Proving Temple's hypothesis for ¹A₁′, ³E′ and ¹E′ in H₆⁴⁺ (triangle with its midpoints, R = 3 bohr)

Two electrons move in the continuum around fixed nuclei: H(1), H(2) and H(3) form an equilateral triangle of side 2R, and H(4), H(5) and H(6) are the midpoints of the sides opposite them, in that order, where R = 3. In atomic units Ĥ = h₁ + h₂ + 1/r₁₂, with h = −∇²/2 − 1/r_H(1) − 1/r_H(2) − 1/r_H(3) − 1/r_H(4) − 1/r_H(5) − 1/r_H(6). Energies omit the nuclear repulsion, 9·1/3 + 3·1/5.196 + 3·1/6 ≈ 4.077. The point group is D3h, with H(1) at (3.46, 0, 0) and H(4) at (−1.73, 0, 0) and the others placed by symmetry. In each of the sectors ¹A₁′ (totally symmetric), ³E′ (transforming like x) and ¹E′, the levels are E₀ ≤ E₁ ≤ …, with each multiplet counted once. How much repulsion must a bound on E₁ keep for Temple's inequality to bound E₀?

Bounds are rounded outwards (lower ones and ρ down, upper ones up). Gaps and widths come from the printed numbers, and the gaps are rounded up.

For a normalized ψ of K symmetrized correlated Gaussians, λ = ⟨Ĥ⟩ is an upper bound and r = (Ĥ − λ)ψ is the residual. If λ < ρ ≤ E₁, then (Ĥ − E₀)(Ĥ − ρ) ≥ 0, which gives Temple's E₀ ≥ λ − ‖r‖²/(ρ − λ). Even with half its kinetic energy, h is certified to stay above −3.1. So with T the electrons' kinetic energy and any s > 0, Ĥ + c ≥ (T + s)/2 for c = 6.2 + s/2. Dividing the product by Ĥ + c discounts the residual's short wavelengths, and gives the weighted bound E₀ ≥ λ − μ(ρ + c)/(ρ − λ) for a certified μ ≥ 2⟨r|(T + s)⁻¹|r⟩. Both norms are rounded up far enough to cover the rounding of λ.

The states of h below −1.03 are counted by the eigenvalues above 1 of its Birman–Schwinger kernel. Expanding that in 1224 Sturmians, with a bound on the rest, shows that eigenvalue number 15 is at most 0.993, so there are only 14: 4×a₁′ + 3×e′ + a₂″ + e″ + a₂′. Gaussian orbitals |i⟩ approximate those, and 2×e′ + 2×a₁′ + e″ + a₂′ more, marked °, allow for correlation. Bounds on their residuals prove h ≥ Σ eᵢ|i⟩⟨i| − 1.03(1 − P), where P projects on all 23. These are the main ones used below, with their radius about the centre of charge, their mean inverse distance from each kind of centre (which shows where they sit) and their e:

orbital | √⟨r²⟩ | ⟨1/r_H(1)⟩ | ⟨1/r_H(4)⟩ | e
1a₁′ | 1.97 | 0.30 | 0.58 | −2.2066
1e′ | 2.46 | 0.32 | 0.55 | −1.9202
2e′ | 3.24 | 0.43 | 0.40 | −1.6306
2a₁′ | 3.47 | 0.47 | 0.33 | −1.5998
3a₁′ | 3.2 | 0.29 | 0.42 | −1.1948
3e′ | 3.7 | 0.30 | 0.34 | −1.1689
4e′° | 3.3 | 0.37 | 0.44 | −0.9642
5a₁′° | 3.8 | 0.27 | 0.37 | −0.8037
5e′° | 4.3 | 0.28 | 0.35 | −0.7100

Without repulsion a configuration has its bare energy, the sum of its e. A state with an electron outside P is only known to lie above −2.2066 − 1.03 = −3.2366, a ceiling on every bound from these orbitals. Bazley's projection restores part of the repulsion: by Cauchy–Schwarz, 1/r₁₂ is at least the operator that is (Q r₁₂ Q)⁻¹ on a set Q of configurations and 0 elsewhere, so that replacement lowers every level. A bound is set either by an eigenvalue of the matrix inside Q or by something left outside. Q starts from the lowest two configurations. Each later step adds the lowest one outside if that holds the bound down, and otherwise the one that gains most at that step. The first few give a certificate: with their bare energies D on a diagonal and a rounded matrix M ≥ Q r₁₂ Q, completing squares in D + M⁻¹ − x leaves as many negative ones as there are eigenvalues below x. That is done with the exact M⁻¹ and shown rounded, without terms under 0.0005, and rounding M and x can leave it a little below the table's row for the same configurations. The conclusions use each table's last row, and not these short certificates. Each table also shows how far below λ the two bounds on E₀ fall with that ρ, rounded up.

¹A₁′ has 6·7/2 (a₁′⊗a₁′) + 5·6/2 (e′⊗e′) + 1·2/2 (a₂″⊗a₂″) + 2·3/2 (e″⊗e″) + 2·3/2 (a₂′⊗a₂′) = 43 configurations. With K = 128 (39 s), λ = −3.9825168, ‖r‖² = 0.0184, s = 1, c = 6.7 and μ = 1.47×10⁻⁵.

added to Q | its bare energy | ρ set by | ρ | ρ − λ | Temple gap | weighted gap
nothing |  | (1e′)² | −3.841 | 0.1415168 | 0.131 | 0.0002970
(1a₁′)² | −2.2066 − 2.2066 = −4.4132 | (1e′)² | −3.841 | 0.1415168 | 0.131 | 0.0002970
(1e′)² | −1.9202 − 1.9202 = −3.8404 | 1a₁′ 2a₁′ | −3.807 | 0.1755168 | 0.105 | 0.0002423
1a₁′ 2a₁′ | −2.2066 − 1.5998 = −3.8064 | 1e′ 2e′ | −3.551 | 0.4315168 | 0.0427 | 0.0001073
1e′ 2e′ | −1.9202 − 1.6306 = −3.5508 | Q's matrix | −3.526 | 0.4565168 | 0.0404 | 0.0001023
1e′ 3e′ | −1.9202 − 1.1689 = −3.0891 | Q's matrix | −3.520 | 0.4625168 | 0.0398 | 0.0001011
1a₁′ 5a₁′° | −2.2066 − 0.8037 = −3.0103 | Q's matrix | −3.518 | 0.4645168 | 0.0397 | 0.0001007
all 43 |  | Q's matrix | −3.508 | 0.4745168 | 0.0388 | 0.0000989

Dropping the repulsion already gives ρ > λ. For the first three, with x = −3.525:

rows of M | rows of M⁻¹, to four decimals | diagonal of D + M⁻¹ − x
2.56  −0.77  −0.57 | 0.4322  0.0993  0.0528 | −0.4560
−0.77  3.07  0.53 | 0.0993  0.3569  −0.0361 | 0.0415
−0.57  0.53  3.67 | 0.0528  −0.0361  0.2859 | 0.0045

The quadratic form is about −0.456(v₁ − 0.218v₂ − 0.116v₃)² + 0.0631(v₂ − 0.390v₃)² + 0.0010v₃². Outside Q nothing is below 1e′ 2e′ at −3.5508, so E₁ ≥ −3.5508.

³E′ has 6·5 (a₁′⊗e′) + 5·4/2 (e′⊗e′) + 5·2 (e′⊗a₂′) + 1·2 (a₂″⊗e″) + 2·1/2 (e″⊗e″) = 53 configurations. With K = 128 (41 s), λ = −3.814633, ‖r‖² = 0.0299, s = 1, c = 6.7 and μ = 4.90×10⁻⁵.

added to Q | its bare energy | ρ set by | ρ | ρ − λ | Temple gap | weighted gap
nothing |  | 1a₁′ 2e′ | −3.838 | −0.023367 | no bound | no bound
1a₁′ 1e′ | −2.2066 − 1.9202 = −4.1268 | Q's matrix | −3.837 | −0.022367 | no bound | no bound
1a₁′ 2e′ | −2.2066 − 1.6306 = −3.8372 | Q's matrix | −3.554 | 0.260633 | 0.115 | 0.000592
1a₁′ 4e′° | −2.2066 − 0.9642 = −3.1708 | 1e′ 2e′ | −3.551 | 0.263633 | 0.114 | 0.000586
1e′ 2e′ | −1.9202 − 1.6306 = −3.5508 | Q's matrix | −3.551 | 0.263633 | 0.114 | 0.000586
1e′ 3a₁′ | −1.9202 − 1.1948 = −3.1150 | Q's matrix | −3.549 | 0.265633 | 0.113 | 0.000582
1a₁′ 5e′° | −2.2066 − 0.7100 = −2.9166 | Q's matrix | −3.547 | 0.267633 | 0.112 | 0.000578
all 53 |  | Q's matrix | −3.540 | 0.274633 | 0.109 | 0.000564

In this order it takes two configurations to lift ρ above λ. For the first three, with x = −3.552:

rows of M | rows of M⁻¹, to four decimals | diagonal of D + M⁻¹ − x
3.45  −0.33  −0.14 | 0.2932  0.0288  0.0151 | −0.2816
−0.33  3.60  −0.45 | 0.0288  0.2850  0.0370 | −0.0002
−0.14  −0.45  3.58 | 0.0151  0.0370  0.2846 | 0.6658

The quadratic form is about 0.666(v₃ + 0.023v₁ + 0.056v₂)² − 0.282(v₁ − 0.099v₂)² + 0.0005v₂². Outside Q nothing is below 1e′ 2e′ at −3.5508, so E₁ ≥ −3.552, against the table's −3.551.

¹E′ has 6·5 (a₁′⊗e′) + 5·6/2 (e′⊗e′) + 5·2 (e′⊗a₂′) + 1·2 (a₂″⊗e″) + 2·3/2 (e″⊗e″) = 60 configurations. With K = 128 (42 s), λ = −3.67043, ‖r‖² = 0.0450, s = 1, c = 6.7 and μ = 0.000104.

added to Q | its bare energy | ρ set by | ρ | ρ − λ | Temple gap | weighted gap
nothing |  | (1e′)² | −3.841 | −0.17057 | no bound | no bound
1a₁′ 1e′ | −2.2066 − 1.9202 = −4.1268 | 1a₁′ 2e′ | −3.838 | −0.16757 | no bound | no bound
(1e′)² | −1.9202 − 1.9202 = −3.8404 | Q's matrix | −3.705 | −0.03457 | no bound | no bound
1a₁′ 2e′ | −2.2066 − 1.6306 = −3.8372 | Q's matrix | −3.597 | 0.07343 | 0.613 | 0.00440
1e′ 3e′ | −1.9202 − 1.1689 = −3.0891 | Q's matrix | −3.593 | 0.07743 | 0.582 | 0.00418
2e′ 2a₁′ | −1.6306 − 1.5998 = −3.2304 | Q's matrix | −3.592 | 0.07843 | 0.574 | 0.00413
1a₁′ 5e′° | −2.2066 − 0.7100 = −2.9166 | Q's matrix | −3.591 | 0.07943 | 0.567 | 0.00408
all 60 |  | Q's matrix | −3.586 | 0.08443 | 0.533 | 0.00384

In this order it takes three configurations to lift ρ above λ. For the first three, with x = −3.598:

rows of M | rows of M⁻¹, to four decimals | diagonal of D + M⁻¹ − x
2.37  −0.21  −0.38 | 0.4350  0.0433  0.0577 | −0.0938
−0.21  3.20  −0.82 | 0.0433  0.3369  0.0841 | 0.0945
−0.38  −0.82  3.48 | 0.0577  0.0841  0.3135 | 0.0743

The quadratic form is about 0.0945(v₂ + 0.459v₁ + 0.890v₃)² − 0.114(v₁ − 0.168v₃)² + 0.0026v₃². Outside Q nothing is below 1e′ 2e′ at −3.5508, so E₁ ≥ −3.598, against the table's −3.597.

Below, E₀ is enclosed by λ and the smallest gap. Separate Ritz calculations bound E₁ from above. The width of E₀'s enclosure is given relative to the ionization energy (the ion's ground energy, from a separate trial function, less this level's upper bound: −2.206 + 3.982 = 1.776 for ¹A₁′, −2.206 + 3.814 = 1.608 for ³E′, −2.206 + 3.670 = 1.464 for ¹E′).

sector | leading configurations of E₀ → E₁ (uncertified) | E₀ | width | E₁ | E₁ − E₀
¹A₁′ | (1a₁′)² (90%) → 1a₁′ 2a₁′ (75%) | [−3.9826157, −3.9825168] | 0.0056% | [−3.508, −3.493] | [0.474, 0.490]
³E′ | 1a₁′ 1e′ (96%) → 1a₁′ 2e′ (95%) | [−3.815197, −3.814633] | 0.035% | [−3.54, −3.528] | [0.274, 0.288]
¹E′ | 1a₁′ 1e′ (81%) → (1e′)² (50%) | [−3.67427, −3.67043] | 0.26% | [−3.586, −3.578] | [0.084, 0.097]

The second Ritz value of ψ's Gaussians, −3.491 in ¹A₁′, −3.523 in ³E′ and −3.569 in ¹E′, is above E₁ and would be a false ρ. The lowest triplet is ³E′, as the same methods give ³A₁′ ≥ −3.5364, ³A₂′ ≥ −3.5230, ³A₂″ ≥ −3.3593 and at least −3.2366 in every other sector.